A Robin wall in a linear-plus-quartic potential

(a) A particle on x > 0, with ψ′(0) = −3ψ(0), has H = −d²/dx² + V with V = 9x⁴ + 4x (ħ²/2m = 1). Enclose its lowest energy E₀.
(b) As in (a), with V = 9x⁴ + 9x.

Bounds are rounded outwards (lower ones down, upper ones up). Gaps and percentages come from the rounded numbers as printed.

(a) The energy is ∫(ψ′² + Vψ²) − 3ψ(0)². Completing the square with any W gives ∫((ψ′ + Wψ)² + Uψ²), with U = V + W′ − W², plus a boundary term. The boundary term is (W(0) − 3)ψ(0)², so W(0) = 3 gives E₀ ≥ inf U.

For W = 3, U = 9x⁴ + 4x − 9, and
  U + 9 = 9x⁴ + 4x ≥ 0
so E₀ ≥ −9.

With W = 3 + ax, inf U is largest near a = 0.668. For W = 3 + 2x/3, U = 9x⁴ + 4x + 2/3 − (4x²/9 + 4x + 9), and
  U + 6079/729 = 9x⁴ − 4x²/9 + 4/729 = 9(x² − 2/81)² ≥ 0
so E₀ ≥ −6079/729 > −8.339.

With W = 3 + ax + bx², inf U is largest near a = 0.687 and b = 0.303. For W = 3 + 17x/25 + 9x²/25, U = 9x⁴ + 4x + 18x/25 + 17/25 − (81x⁴/625 + 306x³/625 + 1639x²/625 + 102x/25 + 9), and
  U + 208/25 = x(x − 1/3)²(5544x/625 + 678/125) + x²/125 + 14x/375 ≥ 0
so E₀ ≥ −208/25 = −8.32.

Upper bound. In this form of the energy a trial state needs no condition at 0. Take ψ = (1 + 5x/3)φ with φ = e^(−9x/2), so that ψ′/φ = −15x/2 − 17/6. Averaging over the normalized φ², ⟨xⁿ⁺¹⟩/⟨xⁿ⟩ = (n + 1)/9, so ⟨x⟩ = 1/9, ⟨x²⟩ = 2/81, ⟨x³⟩ = 2/243, ⟨x⁴⟩ = 8/2187, ⟨x⁵⟩ = 40/19683 and ⟨x⁶⟩ = 80/59049. Then
  norm = ⟨25x²/9 + 10x/3 + 1⟩ = 50/729 + 10/27 + 1 = 1049/729
  kinetic = ⟨225x²/4 + 85x/2 + 289/36⟩ = 25/18 + 85/18 + 289/36 = 509/36
  potential = ⟨25x⁶ + 30x⁵ + 9x⁴ + 100x³/9 + 40x²/3 + 4x⟩ = 2000/59049 + 400/6561 + 8/243 + 200/2187 + 80/243 + 4/9 = 58628/59049
Also ψ(0)²/∫φ² = 9, so E₀ ≤ (509/36 + 58628/59049 − 27)/(1049/729) < −8.247.

So −8.320 ≤ E₀ ≤ −8.247, a gap of 9.9% of the height above the sum of min V and the bare contact level (0.739). Numerically (uncertified) E₀ ≈ −8.2611. On the same scale the lower bounds −9.000, −8.339 and −8.320 miss it by 100%, 11% and 8.0%, and the upper by 1.9%.

(b) The boundary term is (W(0) − 3)ψ(0)², so W(0) = 3 gives E₀ ≥ inf U.

For W = 3, U = 9x⁴ + 9x − 9, and
  U + 9 = 9x⁴ + 9x ≥ 0
so E₀ ≥ −9.

With W = 3 + ax + bx², inf U is largest near a = 1.44 and b = 0.0313. For W = 3 + 43x/30 + x²/30, U = 9x⁴ + 9x + x/15 + 43/30 − (x⁴/900 + 43x³/450 + 2029x²/900 + 43x/5 + 9), and
  U + 227/30 = x(x − 1/3)²(8099x/900 + 383/135) + (46/15)x(x − 2/9)² ≥ 0
so E₀ ≥ −227/30 > −7.567.

Upper bound. Take ψ = (1 + 3x/2)φ with φ = e^(−9x/2), so that ψ′/φ = −27x/4 − 3. Averaging over the normalized φ², ⟨xⁿ⁺¹⟩/⟨xⁿ⟩ = (n + 1)/9, so ⟨x⟩ = 1/9, ⟨x²⟩ = 2/81, ⟨x³⟩ = 2/243, ⟨x⁴⟩ = 8/2187, ⟨x⁵⟩ = 40/19683 and ⟨x⁶⟩ = 80/59049. Then
  norm = ⟨9x²/4 + 3x + 1⟩ = 1/18 + 1/3 + 1 = 25/18
  kinetic = ⟨729x²/16 + 81x/2 + 9⟩ = 9/8 + 9/2 + 9 = 117/8
  potential = ⟨81x⁶/4 + 27x⁵ + 9x⁴ + 81x³/4 + 27x² + 9x⟩ = 20/729 + 40/729 + 8/243 + 1/6 + 2/3 + 1 = 947/486
Also ψ(0)²/∫φ² = 9, so E₀ ≤ (117/8 + 947/486 − 27)/(25/18) = −20269/2700 < −7.507.

So −7.567 ≤ E₀ ≤ −7.507, a gap of 4.1% of the height above the sum of min V and the bare contact level (1.48). Numerically (uncertified) E₀ ≈ −7.5201. On the same scale the lower bounds −9.000 and −7.567 miss it by 100% and 3.2%, and the upper by 0.89%.